Sums of squares for a spin-½ chain with XXZ, ZXX, XZX and X terms

Each site n ∈ ℤ has a spin ½, with Pauli matrices Xₙ, Yₙ, Zₙ, and

H = Σₙ [XₙXₙ₊₁Zₙ₊₂ + ZₙXₙ₊₁Xₙ₊₂ − XₙZₙ₊₁Xₙ₊₂ + 0.5 Xₙ].

Bound the ground-state energy per site, e, by writing H as a constant plus squares.

Bounds are rounded outwards (lower ones down, upper ones up), but values after ≈ are rounded to the nearest. Gaps come from the printed numbers, unless stated otherwise.

Term by term, e ≥ −3.5. Anticommuting terms do better, with a term shared among its translates where that helps: (−X₁Z₂X₃ + 0.5X₂)² = 1.25, ((1/3)X₁X₂Z₃ + (1/3)X₂X₃Z₄ + (1/3)X₃X₄Z₅)² = 1/3 and ((1/3)Z₁X₂X₃ + (1/3)Z₂X₃X₄ + (1/3)Z₃X₄X₅)² = 1/3, so e ≥ −√1.25 − √(1/3) − √(1/3) ≥ −2.273.

A square A†A has a nonnegative mean, and a Pauli string's lies in [−1, 1]. Write ≃ for equality once summed over translates.
A = 6 + X₁ + 4Z₁X₂X₃ − 4X₂Z₃X₄ has A†A = 69 + 12X₁ + 48Z₁X₂X₃ − 48X₂Z₃X₄ − 8X₁X₂Z₃X₄ ≃ 69 + 12X₁ − 48X₁Z₂X₃ + 48Z₁X₂X₃ − 8X₁X₂Z₃X₄.
B = 3 + X₄ + 2X₁X₂Z₃ + 2X₂X₃Z₄ has B†B = 18 + 6X₄ + 12X₁X₂Z₃ + 12X₂X₃Z₄ + 4X₁X₂Z₃X₄ ≃ 18 + 6X₁ + 24X₁X₂Z₃ + 4X₁X₂Z₃X₄.
The summand of H is then ≃ (1/48) A†A + (1/24) B†B − 35/16, so e ≥ −35/16 ≈ −2.1875.

A better choice:
C = 8 + 6Y₁Y₂ − 5X₂Z₃ − 6Y₂Y₃ − 5Y₂Y₄ − 2X₂X₃Z₄ − 10X₂Z₃X₄ has C†C = 290 + 100X₄ + 96Y₁Y₂ − 80X₂Z₃ − 96Y₂Y₃ + 60Z₂X₃ + 100Y₃Y₄ − 72Y₁Y₃ − 80Y₂Y₄ − 60Y₁Y₄ − 32X₂X₃Z₄ − 160X₂Z₃X₄ + 140Z₂X₃X₄ − 124Z₂Z₃Z₄ ≃ 290 + 100X₁ − 80X₁Z₂ + 100Y₁Y₂ + 60Z₁X₂ − 152Y₁Y₃ − 60Y₁Y₄ − 32X₁X₂Z₃ − 160X₁Z₂X₃ + 140Z₁X₂X₃ − 124Z₁Z₂Z₃.
D = 10 + 3X₂ + 5Y₁Y₂ − 2Y₂Y₃ + 2Y₂Y₄ + 4X₂X₃Z₄ − 3X₂Z₃X₄ + 6Z₂X₃X₄ has D†D = 203 + 60X₂ + 100Y₁Y₂ − 76Y₂Y₃ + 24X₃Z₄ − 32Y₃Y₄ − 18Z₃X₄ − 20Y₁Y₃ + 88Y₂Y₄ + 20Y₁Y₄ + 104X₂X₃Z₄ − 84X₂Z₃X₄ + 148Z₂X₃X₄ + 28Z₂Z₃Z₄ ≃ 203 + 60X₁ + 24X₁Z₂ − 8Y₁Y₂ − 18Z₁X₂ + 68Y₁Y₃ + 20Y₁Y₄ + 104X₁X₂Z₃ − 84X₁Z₂X₃ + 148Z₁X₂X₃ + 28Z₁Z₂Z₃.
E = 12 + 3Y₁Y₂ − 7Y₂Y₃ − 3Y₂Y₄ + 8X₁X₂Z₃ − 6X₁Z₂X₃ + 7X₂X₃Z₄ has E†E = 360 + 72Y₁Y₂ − 264Y₂Y₃ + 42Y₃Y₄ − 42Y₁Y₃ − 72Y₂Y₄ − 18Y₁Y₄ + 276X₁X₂Z₃ − 256X₁Z₂X₃ − 36Z₁X₂X₃ − 48Z₁Z₂Z₃ + 168X₂X₃Z₄ − 42Z₂X₃X₄ + 98Z₂Z₃Z₄ ≃ 360 − 150Y₁Y₂ − 114Y₁Y₃ − 18Y₁Y₄ + 444X₁X₂Z₃ − 256X₁Z₂X₃ − 78Z₁X₂X₃ + 50Z₁Z₂Z₃.
The summand of H is then ≃ 0.00167 C†C + 0.00556 D†D + 0.00104 E†E − 1.98738 − 0.0006 X₁ + 0.00016 X₁Z₂ + 0.03348 Y₁Y₂ − 0.00012 Z₁X₂ − 0.00568 Y₁Y₃ + 0.00772 Y₁Y₄ + 0.01344 X₁X₂Z₃ + 0.00048 X₁Z₂X₃ + 0.02444 Z₁X₂X₃ − 0.0006 Z₁Z₂Z₃, so e ≥ −2.0741, after subtracting the sizes of the leftover strings.

Matrix-product states of bond dimension χ give e ≤ −1.544 (χ = 2), −1.629 (χ = 4), −1.648 (χ = 8), −1.655 (χ = 16) and −1.657 (χ = 32). From its unrounded means, the best has ⟨C†C⟩ = 71, ⟨D†D⟩ = 34 and ⟨E†E⟩ = 53. With their weights these contribute 0.119 + 0.189 + 0.055 = 0.363 to its excess of about 0.417 over −2.0741, and the leftover strings the rest. The best product state found has −1.173, which puts the correlation energy at about 0.484. Gaps to −1.657 below are fractions of that.

A semidefinite program finds the best squares built from all strings, of limited length, in a window of sites, with leftover terms of H bounded by their size:

most factors | most sites spanned | window | strings | e ≥ | gap | time
1 | 1 | 4 | 13 | −3.5 | 381% | 0.01 s
1 | 1 | 12 | 37 | −3.5 | 381% | 0.02 s
2 | 2 | 4 | 40 | −2.159 | 104% | 0.02 s
2 | 2 | 10 | 112 | −2.140 | 99.8% | 0.3 s
2 | 3 | 6 | 100 | −1.887 | 48% | 0.2 s
3 | 3 | 4 | 112 | −1.889 | 48% | 0.1 s
3 | 3 | 6 | 208 | −1.883 | 47% | 2 s
2 | 3 | 10 | 184 | −1.842 | 38% | 2 s

So −1.842 ≤ e ≤ −1.657. The lower bound comes from the row (2, 3, 10), by a separate certificate that is not printed. The row (2, 3, 6) falls from −1.887 to −1.916 when the squares may not use Zₙ anywhere, −1.914 without XₙXₙ₊₂, −1.912 without XₙXₙ₊₁, −1.899 without Xₙ, −1.892 without YₙXₙ₊₁ and −1.892 without XₙYₙ₊₁. Dropping ZₙXₙ₊₁ or XₙZₙ₊₁ alone widens its unrounded gap by under 2%. Other strings, which it uses no more than these, were not tested.

uncertified mean | best row's optimum | trial state
XₙXₙ₊₁Zₙ₊₂ | −0.557 | −0.454
ZₙXₙ₊₁Xₙ₊₂ | −0.557 | −0.454
XₙZₙ₊₁Xₙ₊₂ | 0.694 | 0.714
Xₙ | −0.066 | −0.070
XₙZₙ₊₁ | −0.012 | −0.028
YₙYₙ₊₁ | −0.520 | −0.455
ZₙXₙ₊₁ | −0.012 | −0.028
YₙYₙ₊₂ | 0.218 | 0.158
YₙYₙ₊₃ | 0.116 | −0.002